Forces and potentials from energy bounds for ¹A₁, ³B₂ and ¹B₂ in Li₂⁴⁺ beside a charge −1/2 (equilateral triangle, R = 0.6 bohr)

Two electrons move in the continuum around fixed point charges: Li(1), Li(2) and X form an equilateral triangle of side R, where R = 0.6. In atomic units Ĥ = h₁ + h₂ + 1/r₁₂, with h = −∇²/2 − 3/r_Li(1) − 3/r_Li(2) + (1/2)/r_X. Energies omit the Coulomb energy among the centres, −2·(3/2)/0.6 + 9/0.6 = 10. The point group is C2v, with Li(1) at (0, 0.30, −0.04), Li(2) at (0, −0.30, −0.04) and X at (0, 0, 0.48). In each of the sectors ¹A₁ (totally symmetric), ³B₂ (transforming like y) and ¹B₂, the levels are E₀ ≤ E₁ ≤ …, with each multiplet counted once. What does an enclosure of E₀ prove about the exact state?

Bounds are rounded outwards (lower ones and ρ down, upper ones up), and the factor 2λ + 2c − s is rounded up. Relative widths come from the printed numbers.

Certified lower bounds on the levels of h include −9.558 (1a₁), −5.213 (1b₂), −3.313 (2a₁), −2.918 (3a₁), −1.984 (2b₂) and −1.705 (3b₂). Their sums bound the levels of Ĥ, as the repulsion is positive. Bazley's projection, 1/r₁₂ ≥ (Q r₁₂ Q)⁻¹ with Q spanned by the pairs of 22 orbitals, restores part of it:

sector | some low configurations without repulsion | Bazley's E₀ ≥ | Bazley's E₁ ≥
¹A₁ | (1a₁)² −19.116, 1a₁ 2a₁ −12.871, 1a₁ 3a₁ −12.476 | −17.283 | −11.849
³B₂ | 1a₁ 1b₂ −14.771, 1a₁ 2b₂ −11.542, 1a₁ 3b₂ −11.263 | −13.605 | −10.980
¹B₂ | 1a₁ 1b₂ −14.771, 1a₁ 2b₂ −11.542, 1a₁ 3b₂ −11.263 | −13.050 | −10.920

A normalized ψ of K correlated Gaussians has λ = ⟨Ĥ⟩ and r = (Ĥ − λ)ψ. Even with half its kinetic energy, h is certified to stay above −14.4. So with T the electrons' kinetic energy and any s > 0, Ĥ + c ≥ (T + s)/2 for c = 28.8 + s/2. Given ρ ≤ E₁ and μ ≥ ⟨r|(Ĥ + c)⁻¹|r⟩, the weighted Temple inequality bounds λ − E₀ by ε = μ(ρ + c)/(ρ − λ). Where Bazley's bound on E₀ is closer, ε is the distance to that. The part χ of ψ orthogonal to the exact state lies above ρ and has ⟨χ|Ĥ − E₀|χ⟩ ≤ ε, so ‖χ‖² ≤ b = ε/(ρ − λ) and ⟨χ|T|χ⟩ ≤ τ = 2ε + (2λ + 2c − s)b. By hydrogen's inequality ⟨χ|1/r|χ⟩ ≤ ‖χ‖‖∇χ‖, its 1/r₁₂ is at most √(bτ), and its Σ1/r over both electrons twice that. For an operator A ≥ 0, √⟨A⟩ obeys the triangle inequality, so the exact mean lies between the two values (√⟨ψ|A|ψ⟩ ± √⟨χ|A|χ⟩)², once the larger is divided by 1 − b. Each step is rounded outwards, with μ covering the rounding of λ, and each ± has one more unit in its last digit for the rounding of the root before it.

¹A₁ has ρ = −11.849, s = 5 and c = 31.3. Some smaller bases give:

K | λ | μ | ε | b | τ | √(T in ψ) ± √τ | exact T
32 | −17.15454 | 0.000933 | 0.00343 | 0.000647 | 0.0220 | 3.235 ± 0.150 | [9.5, 11.5]
64 | −17.154850 | 9.00×10⁻⁵ | 0.000330 | 6.22×10⁻⁵ | 0.00211 | 3.2348 ± 0.0461 | [10.16, 10.77]
128 | −17.1548780 | 9.86×10⁻⁶ | 0.0000362 | 6.83×10⁻⁶ | 0.000232 | 3.2348 ± 0.0154 | [10.36, 10.57]

At K = 256 (68 s), λ = −17.15488098 and μ = 1.38×10⁻⁶. Rounding up, ε = 0.00000506, b = 0.00000506/5.30588098 = 9.54×10⁻⁷, τ = 2·0.00000506 + 23.30·9.54×10⁻⁷ = 3.24×10⁻⁵ and √(bτ) = 5.56×10⁻⁶.

A | mean in ψ | its root ± √(bound in χ) | exact mean | relative width
T | 10.463817 | 3.23478 ± 0.00571 | [10.426, 10.501] | 0.72%
1/r₁₂ | 1.856839 | 1.36266 ± 0.00237 | [1.850, 1.864] | 0.75%
Σ1/r_Li(1) | 5.184991 | 2.27706 ± 0.00335 | [5.169, 5.201] | 0.62%
Σ1/r_X | 3.268819 | 1.80799 ± 0.00335 | [3.256, 3.281] | 0.76%

³B₂ has ρ = −10.98, s = 10 and c = 33.8. Some smaller bases give:

K | λ | μ | ε | b | τ | √(T in ψ) ± √τ | exact T
32 | −13.5820 | 0.00123 | 0.0108 | 0.00416 | 0.149 | 3.426 ± 0.388 | [9.2, 14.7]
64 | −13.58248 | 0.000128 | 0.00113 | 0.000435 | 0.0156 | 3.426 ± 0.126 | [10.8, 12.7]
128 | −13.582529 | 1.46×10⁻⁵ | 0.000129 | 4.96×10⁻⁵ | 0.00177 | 3.4258 ± 0.0422 | [11.44, 12.03]

At K = 256 (60 s), λ = −13.5825339 and μ = 4.15×10⁻⁶. Rounding up, ε = 0.0000364, b = 0.0000364/2.6025339 = 1.40×10⁻⁵, τ = 2·0.0000364 + 30.44·1.40×10⁻⁵ = 0.000499 and √(bτ) = 8.36×10⁻⁵.

A | mean in ψ | its root ± √(bound in χ) | exact mean | relative width
T | 11.73608 | 3.4258 ± 0.0225 | [11.58, 11.90] | 2.7%
1/r₁₂ | 1.154848 | 1.07464 ± 0.00916 | [1.135, 1.175] | 3.5%
Σ1/r_Li(1) | 4.65392 | 2.1573 ± 0.0131 | [4.59, 4.72] | 2.8%
Σ1/r_X | 2.90011 | 1.7030 ± 0.0131 | [2.855, 2.946] | 3.1%

¹B₂ has ρ = −10.92, s = 10 and c = 33.8. Some smaller bases give:

K | λ | μ | ε | b | τ | √(T in ψ) ± √τ | exact T
32 | −12.9271 | 0.00256 | 0.0292 | 0.0146 | 0.522 | 3.236 ± 0.724 | [6.3, 16.0]
64 | −12.92804 | 0.000237 | 0.00271 | 0.00135 | 0.0483 | 3.236 ± 0.221 | [9.0, 12.0]
128 | −12.928137 | 2.69×10⁻⁵ | 0.000307 | 0.000153 | 0.00548 | 3.2360 ± 0.0742 | [9.99, 10.96]

At K = 256 (54 s), λ = −12.9281461 and μ = 5.10×10⁻⁶. Rounding up, ε = 0.0000582, b = 0.0000582/2.0081461 = 2.90×10⁻⁵, τ = 2·0.0000582 + 31.75·2.90×10⁻⁵ = 0.00104 and √(bτ) = 0.000174.

A | mean in ψ | its root ± √(bound in χ) | exact mean | relative width
T | 10.47145 | 3.2360 ± 0.0324 | [10.26, 10.69] | 4.1%
1/r₁₂ | 1.65243 | 1.2855 ± 0.0133 | [1.618, 1.687] | 4.2%
Σ1/r_Li(1) | 4.41160 | 2.1004 ± 0.0188 | [4.33, 4.50] | 3.9%
Σ1/r_X | 2.83509 | 1.6838 ± 0.0188 | [2.77, 2.90] | 4.6%

The total energy E is E₀ ∈ [λ − ε, λ] plus the centres' own 10. The virial theorem gives the force on a uniform stretch, −R dE/dR = E + ⟨T⟩:

state | E | E + ⟨T⟩ | dE/dR | the frame tends to
¹A₁ | [−7.1549, −7.1548] | [3.2711, 3.3462] | [−5.58, −5.45] | expand
³B₂ | [−3.5826, −3.5825] | [7.9974, 8.3175] | [−13.87, −13.32] | expand
¹B₂ | [−2.9283, −2.9281] | [7.3317, 7.7619] | [−12.94, −12.21] | expand

The exact means are ordered (with overlapping ones in braces) as follows.
T: {¹B₂, ¹A₁} < ³B₂
1/r₁₂: ³B₂ < ¹B₂ < ¹A₁
Σ1/r_Li(1): ¹B₂ < ³B₂ < ¹A₁
Σ1/r_X: {¹B₂, ³B₂} < ¹A₁